Beyond T2 with three-electron density matrices: OBCHO, (8e, 7o)

The model geometry is planar Cs, with these bond lengths in Å: B–O1 1.20; B–C 1.58; C–O2 1.20; C–H 1.11. Angles: O1–B–C 180°, O2–C–B 121°, H–C–B 118°. H is the Coulomb Hamiltonian of 8 electrons in the 7 natural orbitals of a ¹A′ CASSCF/cc-pVDZ solution, with 10 inner orbitals (10 a′) kept full. This finite model is defined by its integrals in double precision, and its lower bounds say nothing about the continuum.

Orbitals (Cs labels; main atomic weights):
1 (a′): on O1; O1 2s 49%, O1 2p 42%
2 (a′): in-plane π(B–O1); O1 2p 75%, B 2p 24%
3 (a″): π(B–O1); O1 2p 72%, B 2p 25%
4 (a″): π(C–O2); O2 2p 60%, C 2p 38%
5 (a″): π*(C–O2); C 2p 50%, O2 2p 37%
6 (a′): in-plane π*(B–O1); B 2p 65%, O1 2p 22%, non-valence 12%
7 (a″): π*(B–O1, B–C); B 2p 58%, O1 2p 19%, non-valence 13%

The determinant Φ with occupations |2222000⟩ lies at −212.8924 hartree. E is H's lowest singlet eigenvalue, in millihartree (mEh) from there, and −E will be called the correlation energy. How much of the gap that the two-electron conditions leave do the four three-electron conditions close, and which of them matter?

Energy bounds are rounded outwards (lower ones down, upper ones up). The gaps and percentages that follow come from the printed numbers.

⟨H⟩ is linear in the one- and two-electron density matrices (the moments), so its minimum under conditions that every state obeys is a lower bound, here certified in interval arithmetic. The minimizing moments are called the optimum. With annihilators a, occupations n = a†a and their total N, ⟨B†B⟩ ≥ 0 for any linear combination B of monomials aa (D), a†a† (Q) or a†a (G). For aaa (T1) or a†aa (T2), the three-electron terms cancel in ⟨B†B + BB†⟩ ≥ 0. The moments are spin-invariant, and obey the sum rules ⟨X(N − 8)⟩ = ⟨XS_z⟩ = 0 for X = 1 or a†a.

Full CI (254 ¹A′ functions) gives a state Ψ with the leading weights |2222000⟩ 0.915, |2220200⟩ 0.039, |2112011⟩ 0.014, |2022020⟩ 0.010, |2202002⟩ 0.0074, |2112110⟩ 0.0030. Ψ proves E ≤ −112.8723 and is numerically exact, so a lower bound's gap to that is its own slack. With two-electron moments alone:
conditions | E ≥ | gap | gap over −E | seconds
DQG | −115.64 | 2.7677 | 2.5% | 0.3
DQG+T1 | −114.611 | 1.7387 | 1.5% | 0.6
DQG+T1+T2 | −113.372 | 0.4997 | 0.44% | 3.7

T1 and T2 each ask only that a sum of two squares be positive. With three-electron moments as further unknowns, each square can be held positive alone: ⟨B†B⟩ ≥ 0 for B of type aaa (D3) and a†a†a† (Q3), which add up to T1, and a†aa (E3) and a†a†a (F3), which add up to T2. The sum rules, now also with X = a†a†aa, tie the 56 electron triples to the 28 pairs. The unknowns grow from 353 to 3,871, and the new conditions are matrices of these sizes, by spatial symmetry.
operators | a′ | a″
D3, Q3, spin 1/2 | 56 | 56
D3, Q3, spin 3/2 | 19 | 16
E3, F3, spin 1/2 | 171 | 172
E3, F3, spin 3/2 | 75 | 72

Each line below adds some of them to DQG+T1+T2. An eigenvalue is the least value of a condition's mean square over B with coefficients of norm 1, and the last column has those below −10⁻⁵ of the conditions left out, at the optimum found. That optimum is uncertified. Its three-electron moments do not enter ⟨H⟩ and need not be unique, so one violated inequality can sometimes be mended at no cost, even where the whole condition cannot.
added | E ≥ | gap over −E | share of the DQG+T1+T2 gap closed | seconds | eigenvalues
D3 and Q3 | −113.372 | 0.44% | 0% | 65 | E3 −0.0030, F3 −0.0034
E3 | −112.8896 | 0.015% | 97% | 72 | Q3 −0.00043, F3 −0.00066
F3 | −112.8755 | 0.0028% | 99.4% | 64 | D3 −0.00003, E3 −0.00006
E3 and F3 | −112.8737 | 0.0012% | 99.7% | 75 | –
all four | −112.8735 | 0.0011% | 99.8% | 82 | –

With D3 and Q3, the optimum violates F3, for example on orbitals 1 [on O1], 6 [in-plane π*(B–O1)] and 7 [π*(B–O1, B–C)]. Take B₁ = a†₆↑a†₇↑a₁↓, B₂ = a†₁↑a†₇↑a₆↓ and B₃ = a†₁↑a†₆↑a₇↓.
rounded mean of | Ψ | optimum
B₁†B₁ = n₁↓(1−n₆↑)(1−n₇↑) = n₁↓ − n₁↓n₆↑ − n₁↓n₇↑ + n₁↓n₆↑n₇↑ | 0.96158 | 0.96072
B₂†B₂ = (1−n₁↑)n₆↓(1−n₇↑) | 0.00058 | 0.00054
B₃†B₃ = (1−n₁↑)(1−n₆↑)n₇↓ | 0.00051 | 0.00048
B₁†B₂ = −(1−n₇↑)a†₁↑a†₁↓a₆↓a₆↑ | 0.02318 | 0.02318
B₁†B₃ = (1−n₆↑)a†₁↑a†₁↓a₇↓a₇↑ | −0.02034 | −0.02040
B₂†B₃ = −(1−n₁↑)a†₆↑a†₆↓a₇↓a₇↑ | −0.00049 | −0.00003
For B = B₁ − 16B₂ + 15B₃, the last column gives ⟨B†B⟩ = 0.96072 + 256×0.00054 + 225×0.00048 − 32×0.02318 − 30×0.02040 + 480×0.00003 = −0.13240, against 0.10805 in Ψ. T2 lets this pass, because the optimum's ⟨BB†⟩ is about 8.3, which makes up for it. Imposing this 3×3 block alone gains next to nothing.

With E3, the optimum violates F3, for example on orbitals 1 [on O1], 2 [in-plane π(B–O1)] and 4 [π(C–O2)]. Take B₁ = a†₁↑a†₄↑a₂↑ and B₂ = a†₁↑a†₂↓a₄↓.
rounded mean of | Ψ | optimum
B₁†B₁ = (1−n₁↑)n₂↑(1−n₄↑) = n₂↑ − n₁↑n₂↑ − n₂↑n₄↑ + n₁↑n₂↑n₄↑ | 0.00005 | 0.00003
B₂†B₂ = (1−n₁↑)(1−n₂↓)n₄↓ | 0.00002 | 0.00000
B₁†B₂ = (1−n₁↑)a†₂↑a†₂↓a₄↓a₄↑ | 0.00000 | 0.00018
In the last column B₂ has a mean square of about zero, which by Cauchy–Schwarz leaves no room for such a cross term. For B = B₁ − B₂, ⟨B†B⟩ = 0.00003 + 0.00000 − 2×0.00018 = −0.00033, against 0.00007 in Ψ. T2 lets this pass, because the optimum's ⟨BB†⟩ is about 0.064, which makes up for it. Imposing this 2×2 block alone gains next to nothing.

The optima can be compared with Ψ. In this selection, n with no arrow counts both spins, and S is an orbital's spin.
rounded mean of | Ψ | all four | DQG+T1+T2 | DQG
n₁ | 1.998 | 1.998 | 1.998 | 1.997
n₂ | 1.958 | 1.958 | 1.957 | 1.955
n₃ | 1.957 | 1.957 | 1.956 | 1.954
n₄ | 1.911 | 1.911 | 1.911 | 1.910
n₅ | 0.093 | 0.093 | 0.093 | 0.097
n₆ | 0.043 | 0.043 | 0.044 | 0.045
n₇ | 0.040 | 0.040 | 0.041 | 0.042
a†₅↑a†₅↓a₄↓a₄↑ | −0.197 | −0.197 | −0.197 | −0.198
a†₆↑a†₆↓a₂↓a₂↑ | −0.105 | −0.105 | −0.106 | −0.110
a†₇↑a†₇↓a₃↓a₃↑ | −0.088 | −0.088 | −0.089 | −0.096
S₂·S₆ | −0.013 | −0.013 | −0.012 | −0.013
S₃·S₇ | −0.010 | −0.010 | −0.010 | −0.010

So −112.8735 ≤ E ≤ −112.8723. The three-electron conditions divide the gap by about 0.4997/0.0012 = 416, for 22 times the run time.